Weighted cluster bounds for the Hubbard model on a chain with triangles and four sites per cell at n = 7/4

Spin-½ electrons move on an infinite one-dimensional lattice with sites A, B, C and D in each cell. Each cell's bonds, with the far end's cell offset in brackets, are of five types:
  α: A–C, A–D(1)
  β: A–D, A–C(1)
  γ: B–C, B–D
  δ: C–D
  ζ: C–D(1)
Coordination numbers are 4 for A, 2 for B, and 5 for C and D.

  H = −Σ_bonds t T_ij + Σ_sites U d_i,

with T_ij = Σ_σ (c†_iσ c_jσ + h.c.), n_i = n_i↑ + n_i↓ and d_i = n_i↑ n_i↓. Here t = 1 and U = 6. There are n = 7/4 electrons per site, or 7 per cell, and e is the ground-state energy per site. How well do clusters of 2 to 7 sites, and stars, bound e from below?

Bounds are rounded outwards (lower ones down, upper ones up), and levels are rounded down unless marked “about”. Unless stated otherwise, gaps and percentages come from the printed numbers.

Single bonds. Sharing each site's terms equally among its bonds writes H − μ Σ n_i, with μ = 10.5, as a sum of two-site operators h.
  α, 2 per cell (1 = A, 2 = C): h = −T_12 + 1.5 d_1 + 1.2 d_2 − 2.625 n_1 − 2.1 n_2. With N = 0 to 4 electrons the lowest levels are 0, −3.3964, −6.1781, −6.7439 and −6.75.
  β, 2 per cell (1 = A, 2 = D): the same h as α.
  γ, 2 per cell (1 = B, 2 = C): h = −T_12 + 3 d_1 + 1.2 d_2 − 5.25 n_1 − 2.1 n_2. The levels are 0, −5.5407, −9.0086, −8.925 − 0.025√2329 ≥ −10.1315 and −10.5.
  δ, 1 per cell (1 = C, 2 = D): h = −T_12 + 1.2(d_1 + d_2) − 2.1(n_1 + n_2). The levels are 0, −3.1, −3.6 − 0.2√109 ≥ −5.6881, −6.1 and −6.
  ζ, 1 per cell (1 = C, 2 = D): the same h as δ.
A cell has ⟨Σ n_i⟩ = 7, so e ≥ [2 × (−6.75) + 2 × (−6.75) + 2 × (−10.5) − 6.1 − 6.1 + 10.5 × 7]/4 = 3.3250.

Stars. Give each site its own terms, with μ = 8, and half of each of its bonds. Its neighbours then enter through a single orbital 2, with hopping ½√(Σt²).
  A: Σt² = 4 × 1², so h = −T_12 + 6 d_1 − 8 n_1, with lowest levels 0, −4 − √17 ≥ −8.1232, −10.7730, −9 − √2 ≥ −10.4143 and −10 for N = 0 to 4.
  B: Σt² = 2 × 1², so h = −√0.5 T_12 + 6 d_1 − 8 n_1, with lowest levels 0, −4 − 0.5√66 ≥ −8.0621, −10.4287, −9 − 0.5√6 ≥ −10.2248 and −10 for N = 0 to 4.
  C and D: Σt² = 5 × 1², so h = −√1.25 T_12 + 6 d_1 − 8 n_1, with lowest levels 0, −4 − 0.5√69 ≥ −8.1534, −10.9267, −10.5 and −10 for N = 0 to 4.
So e ≥ [−10.7730 − 10.4287 + 2 × (−10.9267) + 8 × 7]/4 ≥ 3.2362.

Upper bounds come from trial states. Uncorrelated sites, filled at random so as to minimize just the on-site terms, have energy 4.5. A Hartree–Fock state (local spins up to 0.15, a net spin of 0.12 per site) gives e ≤ 3.9518. Matrix-product states of bond dimension 16, 40 and 100 give e ≤ 3.9419, 3.9364 and 3.9351. A gap is the distance from a lower bound to 3.9351, relative to the energy 4.5 − 3.9351 = 0.5649 gained over the uncorrelated sites.

Anderson's clusters. Averaging a ground state over the lattice's symmetries keeps its energy and gives equivalent terms equal means. The equivalent sites are C ~ D. So if a cluster operator h has the same total coefficient, for each type of term, as one cell of H − μ Σ n_i, then 4e − 7μ = ⟨h⟩, which is at least the lowest level λ of h over all sectors of particle number and Sᶻ. Each bound has its own best μ, and a cluster's means refer to a mixture of the lowest states of h with the right density. Several clusters (I, II, …) may share h, and then their λ add. In equal sharing, each of them counts once for every symmetric copy that it has per cell. The table gives the lower bound on e when each total is shared equally, and when the shares are optimized. Sites are named by position, so B1 is site B of cell 1.
row | sites | shape | bonds | largest sector | equal weights | optimized | gap | seconds
(a) | A0 C0 D0; B0 C0 D1 | triangle; path | 1α 1β 1δ; 1γ 1ζ | 9 | 3.6677 | 3.7094 | 40% | 0.1
(b) | A0 B0 C0 D0; A0 C0 D0 D1 | two triangles; two triangles | 1α 1β 2γ 1δ; 2α 1β 1δ 1ζ | 36 | 3.7616 | 3.8772 | 10% | 0.1
(c) | A0 B0 C0 D0; B0 C0 D0 D1 | two triangles; triangle, one dangling site | 1α 1β 2γ 1δ; 2γ 1δ 1ζ | 36 | 3.5773 | 3.7094 | 40% | 0.1
(d) | A0 B0 C0 D0 D1 | three triangles | 2α 1β 2γ 1δ 1ζ | 100 | 3.8054 | 3.8772 | 10% | 0.1
(e) | A0 C0 A1 B1 C1 D1 | four triangles | 3α 2β 2γ 1δ 1ζ | 400 | 3.8458 | 3.8772 | 10% | 0.3
(f) | A0 B0 C0 D0 B1 C1 D1 | five triangles | 2α 2β 4γ 2δ 1ζ | 1225 | 3.8717 | 3.8806 | 9.6% | 0.8
(g) | A0 C0 A1 B1 C1 D1 D2 | five triangles | 4α 2β 2γ 1δ 2ζ | 1225 | 3.7821 | 3.8772 | 10% | 0.9
With equal weights (c) and (g) each lose to some smaller cluster. Optimized, (b) with 4 sites beats every equal-weight row.

Number the sites as listed, from 1. Row (a) has bonds α 12, β 13, δ 23 in I and γ 12, ζ 23 in II. Its optimized weights, at μ = 9.16, round to
  h on I = −2 T_12 − 2 T_13 − T_23 + 6 d_1 + 3.03 d_2 + 3.02 d_3 − 9.16 n_1 − 4.56 n_2 − 4.55 n_3.
  h on II = −2 T_12 − T_23 + 6 d_1 + 2.66 d_2 + 3.29 d_3 − 9.16 n_1 − 4.92 n_2 − 4.29 n_3.
With 0, 1, 2, … electrons the lowest levels are about 0.00, −10.71, −18.90, −21.97, −23.96, −24.491, −24.490 on I; 0.00, −9.98, −17.02, −21.38, −24.05, −24.792, −24.790 on II. The proved minima give e ≥ [−24.4910 − 24.7925 + 9.16 × 7]/4 ≥ 3.7091. A separate certificate, not shown, has less rounded coefficients, and its own minima over all particle numbers give 3.7094.

Row (b) has bonds α 13, β 14, γ 23 24, δ 34 in I and α 12 14, β 13, δ 23, ζ 24 in II. Its optimized weights, at μ = 8.49, round to
  h on I = −0.28 T_13 − 0.94 T_14 − T_23 − T_24 − 0.68 T_34 + 3.15 d_1 + 6 d_2 + 2.54 d_3 + 2.23 d_4 − 4.09 n_1 − 8.49 n_2 − 3.03 n_3 − 3.57 n_4.
  h on II = −1.02 T_12 − 0.7 T_14 − 1.06 T_13 − 0.32 T_23 − T_24 + 2.85 d_1 + 2.36 d_2 + 2.41 d_3 + 2.46 d_4 − 4.4 n_1 − 3.45 n_2 − 3.47 n_3 − 3.46 n_4.
The levels are about 0.00, −8.91, −14.67, −18.84, −21.83, −23.62, −24.436, −24.441, −24.440 on I; 0.00, −6.00, −11.35, −14.74, −17.55, −18.71, −19.484, −19.484, −19.480 on II. The proved minima give e ≥ [−24.4409 − 19.4840 + 8.49 × 7]/4 ≥ 3.8762. A separate certificate with less rounded coefficients gives 3.8772.

Row (d) has bonds α 13 15, β 14, γ 23 24, δ 34, ζ 35. Its optimized weights, at μ = 8.49, round to
  h = −1.3 T_13 − 0.7 T_15 − 2 T_14 − T_23 − T_24 − T_34 − T_35 + 6 d_1 + 6 d_2 + 4.04 d_3 + 3.63 d_4 + 4.33 d_5 − 8.49 n_1 − 8.49 n_2 − 5.62 n_3 − 6.03 n_4 − 5.33 n_5.
The levels are about 0.00, −10.69, −20.45, −27.95, −33.40, −37.91, −41.39, −42.87, −43.922, −43.922, −43.920. The proved minimum gives e ≥ [−43.9216 + 8.49 × 7]/4 = 3.8771. A separate certificate with less rounded coefficients gives 3.8772.

Row (f) has bonds α 13 17, β 14 16, γ 23 24 56 57, δ 34 67, ζ 37. In its certificate, at μ = 8.23, h is the sum over rows of the coefficient times the average of the operators.
operators | equal share | mean at equal shares (uncertified) | optimized coefficient, rounded
T_ij on γ bonds, total −2:
  T_23, T_57 | 1/2 | 0.33 | −0.94
  T_24, T_56 | 1/2 | 0.13 | −1.06
d_i on C and D, total 12:
  d_3, d_7 | 1/2 | 0.54 | 5.8
  d_4, d_6 | 1/2 | 0.79 | 6.2
n_i on C and D, total −16.46:
  n_3, n_7 | 1/2 | 1.54 | −8.43
  n_4, n_6 | 1/2 | 1.79 | −8.03
The terms that leave no choice add −2(T_13 + T_17)/2 − 2(T_14 + T_16)/2 − (T_34 + T_67)/2 − T_37 + 6 d_1 + 6(d_2 + d_5)/2 − 8.23 n_1 − 8.23(n_2 + n_5)/2.
The levels are about 0.00, −9.24, −16.30, −21.07, −25.56, −29.52, −33.18, −36.36, −38.69, −40.08, −41.10, −41.82, −42.087, −42.088, −41.84. The proved minimum gives e ≥ [−42.0884 + 8.23 × 7]/4 = 3.8804. A separate certificate with less rounded coefficients gives 3.8806. Equal weights let ⟨n_4⟩ exceed ⟨n_3⟩ by 0.25, and the optimum brings both to about 1.69.

Reweighting (f) gains 0.0089, or 14% of its gap at equal weights. By the unrounded bounds of separate runs, reweighting only d_i gives 97% of that gain, only n_i gives 97% and only T_ij gives 53%. Reweighting all but d_i gives over 99%, all but n_i gives over 99% and all but T_ij gives 97%.

The gap 0.0545 of (f) splits among the terms of H by the difference of their uncertified means:
term | coefficient per site | mean in the bound | in the best trial state | part of the gap
T_ij on α bonds | −0.5 | 0.1711 | 0.2456 | −0.037
T_ij on β bonds | −0.5 | 0.5563 | 0.5144 | 0.021
T_ij on γ bonds | −0.5 | 0.2080 | 0.2799 | −0.036
T_ij on δ bonds | −0.25 | 0.0789 | −0.0743 | 0.038
T_ij on ζ bonds | −0.25 | 0.5278 | 0.3093 | 0.055
d_i on A | 1.5 | 0.7064 | 0.6890 | −0.026
d_i on B | 1.5 | 0.9211 | 0.8736 | −0.071
d_i on C and D | 3 | 0.6862 | 0.7233 | 0.111

Result: 3.8806 ≤ e ≤ 3.9351, a gap of 9.6%. The lower bound comes from the separate certificate for row (f). The best mean-field energy found, 3.9518, is too high by 0.0167 to 0.0712.